Slowest relaxation of a stirred mixture of 4 species

N particles react by
A + B ⇌ A + C, k = 1 forward, 1 back
2B ⇌ B + C, k = 1 forward, 1 back
2B ⇌ 2C, k = 1 forward, 1 back
B + C ⇌ 2C, k = 1 forward, 1 back
B + D ⇌ C + D, k = 1 forward, 1 back
at rates k·nn′/N, or k·n(n − 1)/N for like reactants. Bound the master equation's least nonzero decay rate Δ, over all compositions, as N → ∞.

Write dp/dt = −Hp/N. Detailed balance holds at A:B:C:D = 2:1:1:1, so H is similar to a sum of positive terms hᵢⱼ, one for each pair of particles. It conserves n(B) + n(C) and n(D). Two particles: H = [[1,−1], [−1,1]] on AB,AC; H = [[4,−1,−2], [−2,2,−2], [−2,−1,4]] on BB,BC,CC; H = [[1,−1], [−1,1]] on BD,CD; and H = 0 on any other pair. So a pair term has norm 6.

Upper bounds. The fractions obey a′ = 0, b′ = −ab + ac − 3b² − bd + 3c² + cd, c′ = ab − ac + 3b² + bd − 3c² − cd, d′ = 0. Near an equilibrium, linear observables are eigenfunctions up to an error of order 1/√N, so each nonzero eigenvalue x of the linearized dynamics is at least Δ. Among the species present, its matrix is minus the Jacobian. For absent species it is instead minus the rate matrix of one such particle in that background, which counts as lost when a reaction leaves two of them. A search for equilibria with low x gave these examples. By composition A:B:C:D,
1:0:0:0 has [[0,0,0,0], [0,1,−1,0], [0,−1,1,0], [0,0,0,0]], x³(x − 2) = 0, so Δ ≤ 2.
0:0:0:1 has [[0,0,0,0], [0,1,−1,0], [0,−1,1,0], [0,0,0,0]], x³(x − 2) = 0, so Δ ≤ 2.
1:0:0:1 has [[0,0,0,0], [0,1,−1,0], [0,−1,1,0], [0,0,0,0]], x³(x − 2) = 0, so Δ ≤ 2.
12:1:1:0 has [[0,0,0,0], [0,9,−9,0], [0,−9,9,0], [0,0,0,0]]/7, x³(7x − 18) = 0, so Δ ≤ 18/7.
0:1:1:6 has [[0,0,0,0], [0,3,−3,0], [0,−3,3,0], [0,0,0,0]]/2, x³(x − 3) = 0, so Δ ≤ 3.
12:1:1:36 has [[0,0,0,0], [0,27,−27,0], [0,−27,27,0], [0,0,0,0]]/25, x³(25x − 54) = 0, so Δ ≤ 54/25.

Lower bounds. H² sums products of pair terms that coincide (≥ 0), share one particle (T) or are disjoint (R ≥ 0). If T + tR ≥ κH for n particles and some fixed t, averaging over the n-subsets of N particles gives T + tR(n − 3)/(N − 3) ≥ κH(N − 2)/(n − 2). For large N the left side is at most H², so Δ ≥ κ/(n − 2). For n = 3, κ is the least generalized eigenvalue away from the zero mode. On the classes of connected states on which H acts, leaving out repeated spectra:
AAB,AAC: H = [[2,−2], [−2,2]], T = [[4,−4], [−4,4]], κ = 2
ABB,ABC,ACC: H = [[6,−2,−2], [−4,4,−4], [−2,−2,6]], T = [[22,−10,−2], [−20,20,−20], [−2,−10,22]], (κ − 3)(κ − 5) = 0, κ = 3
BBB,BBC,BCC,CCC: H = [[12,−2,−2,0], [−6,8,−4,−6], [−6,−4,8,−6], [0,−2,−2,12]], T = [[102,−24,−18,24], [−72,66,−24,−54], [−54,−24,66,−72], [24,−18,−24,102]], (κ − 6)(κ − 8)(2κ − 21) = 0, κ = 6
So Δ ≥ 2.

Lower bounds on Δ as n grows. Knabe's version uses only the n-particle gap ε and the pair term's norm, and the other columns are κ/(n − 2):
n | largest matrix | gap ε of H ≥ | Knabe (ε − 6)/(n − 2) | t = 0 | t = 1 | t = 100 | seconds
3 | 4 | 4 | none | 2 | 2 | 2 | 0.05
4 | 5 | 6 | none | 2 | 2 | 2 | 0.09
5 | 6 | 8 | 2/3 | 2 | 2 | 2 | 0.1
7 | 8 | 12 | 6/5 | 2 | 2 | 2 | 0.2
10 | 11 | 18 | 3/2 | 2 | 2 | 2 | 0.4
15 | 16 | 28 | 22/13 | 2 | 2 | 2 | 0.9
25 | 26 | 48 | 42/23 | 2 | 2 | 2 | 3

So Δ = 2 exactly. A worst state (uncertified) at n = 25, t = 100 has mean composition 96:2:2:≈0%, against 100:0:0:0% for the nearest tied best equilibrium above.